Rydberg blockade on a 17-site fragment of the simple cubic lattice, at detuning Δ = 6

Among 17 atoms, the blockaded pairs are the path 9–10–…–13, 1–2, 1–3, 2–4, 3–4, 4–5, 4–11, 5–6, 5–12, 6–13, 7–8, 7–9, 8–10, 10–14, 11–16, 14–15, 14–16, 15–17, 16–17. No such pair may be doubly excited. In units of half the Rabi frequency, H = −Σ σˣᵢ − Δk on the allowed configurations, where k counts excited atoms and Δ = 6. Bound the lowest energy E₀.

Bounds, including those on Hψ/ψ, ⟨k⟩ and the cliques' levels, are rounded outwards (lower ones down, upper ones up). Widths come from the printed bounds.

Keeping the blockade only inside the cliques {1,2}, {3,4}, {5,6}, {7,9}, {8,10}, {11,16}, {12,13}, {14,15}, {17} enlarges the space, which can only lower the energy. Each clique is then a superatom whose drive grows as √size, with lowest level −(6 + √(36 + 4×2))/2 > −6.317 and −(6 + √(36 + 4×1))/2 > −6.163, so E₀ ≥ −8×6.317 − 6.163 = −56.699.

Off-diagonal elements are ≤ 0, so E₀ ≥ min Hψ/ψ for any ψ > 0 (Barta). The N(k) configurations with k excitations leave at most F(k) atoms free to be excited. Take ψ = 3.3ᵏ. Then Hψ/ψ (last column) is lowest for an excited set that leaves the most free:
k | N | such a set | its free atoms | F | −k/3.3 − 6k − 3.3F ≥
0 | 1 | {} | {1…17} | 17 | −56.1
1 | 17 | {1} | {4…17} | 14 | −52.51
2 | 114 | {2,3} | {5…17} | 13 | −55.51
3 | 390 | {1,8,9} | {4,5,6,11…17} | 10 | −51.91
4 | 735 | {2,3,5,13} | {7…11,14,15,16,17} | 9 | −54.92
5 | 775 | {1,8,9,14,17} | {4,5,6,11,12,13} | 6 | −51.32
6 | 454 | {2,3,5,8,9,13} | {11,14,15,16,17} | 5 | −54.32
7 | 142 | {2,3,5,8,9,11,13} | {14,15,17} | 3 | −54.03
8 | 21 | {2,3,5,8,9,11,13,14} | {17} | 1 | −53.73
9 | 1 | {2,3,5,8,9,11,13,14,17} | {} | 0 | −56.73
So this ψ gives E₀ ≥ −56.73. From above, ψ = 13ᵏ weights the rows by N×169ᵏ, mostly k = 8 (11.0%) and k = 9 (88.5%). The unrounded weights give ⟨k⟩ ≥ 8.8809, so E₀ ≤ −(6 + 2/13)⟨k⟩ ≤ −54.65.

Now let ψ be any function of k. Barta gives E₀ ≥ −55.62 if every ratio r(k) = ψ(k+1)/ψ(k) has F(k)r(k) ≤ 55.62 − 6k − k/r(k−1). Rounding each down:
  r(0) = 55.62/17 → 3.271
  r(1) = (55.62 − 6 − 1/3.271)/14 → 3.522
  r(2) = (55.62 − 12 − 2/3.522)/13 → 3.311
  r(3) = (55.62 − 18 − 3/3.311)/10 → 3.671
  r(4) = (55.62 − 24 − 4/3.671)/9 → 3.392
  r(5) = (55.62 − 30 − 5/3.392)/6 → 4.024
  r(6) = (55.62 − 36 − 6/4.024)/5 → 3.625
  r(7) = (55.62 − 42 − 7/3.625)/3 → 3.896
  r(8) = (55.62 − 48 − 8/3.896)/1 → 5.566
and finally 55.62 − 54 − 9/5.566 ≈ 0.0030 ≥ 0. This is a tridiagonal eigenproblem with squared off-diagonals (k+1)F(k) = 17, 28, 39, 40, 45, 36, 35, 24, 9. Rayleigh's upper bound replaces F(k) by its mean (k+1)N(k+1)/N(k), giving 17, 2²×114/17 ≈ 26.8, 3²×390/114 ≈ 30.8, 4²×735/390 ≈ 30.2, 5²×775/735 ≈ 26.4, 6²×454/775 ≈ 21.1, 7²×142/454 ≈ 15.3, 8²×21/142 ≈ 9.46, 9²×1/21 ≈ 3.86.

Or each excited atom brings its own factor:
atoms | neighbours | factor | true occupation ≈
1, 7 | 1: {2,3} | 1.04 | <0.0001
2, 3, 8, 9 | 2: {1,4} | 5.27 | 0.97
6, 15 | 6: {5,13} | 1.04 | <0.0001
13, 17 | 13: {6,12} | 5.27 | 0.97
5, 14 | 5: {4,6,12} | 5.27 | 0.97
12, 16 | 12: {5,11,13} | 1.04 | <0.0001
4, 10 | 4: {2,3,5,11} | 1.04 | <0.0001
11 | 11: {4,10,12,16} | 5.27 | 0.97
Of the 2650 configurations, none is worse than the first of these three:
  none excited, all free: −8×1.04 − 9×5.27 ≥ −55.750
  {2,3,5,8,9,11,13,14,17} excited, none free: −54 − 9/5.27 ≥ −55.708
  {1,4,6,7,10,12,15,16} excited, none free: −48 − 8/1.04 ≥ −55.693
So E₀ ≥ −55.750, against −56.73 with one factor.

Barta's and Rayleigh's bounds, each optimized separately, with parameters counted after symmetry and widths relative to the 1.460924 that driving provably gains below −54:
  ψ(k), from the two tridiagonal eigenvalues (9 parameters): [−55.6176, −54.6586], 66%
  a factor per excited atom (8 parameters): [−55.7087, −55.4609], 17%
  × a function of k (16 parameters): [−55.4797, −55.4609], 1.3%
  × a factor per free atom (24 parameters, 0.5 s): [−55.460986, −55.460923], 0.0043%
  × second-neighbour pair factors (33 parameters, 0.2 s): [−55.460959, −55.460923], 0.0025%
  eigenvector (all 2650 configurations): [−55.460925, −55.460924]

Eigenvectors also give E₀ ≥ −53.2711 at Δ = 5.75 and −57.6553 at 6.25. By concavity in Δ, the ground state's ⟨k⟩ lies between 4(55.460924 − 53.2711) = 8.759296 and 4(57.6553 − 55.460924) = 8.777504. So a measurement finds the one maximum independent set with probability ≥ ⟨k⟩ − 8 ≥ 0.759296 (numerically 0.79).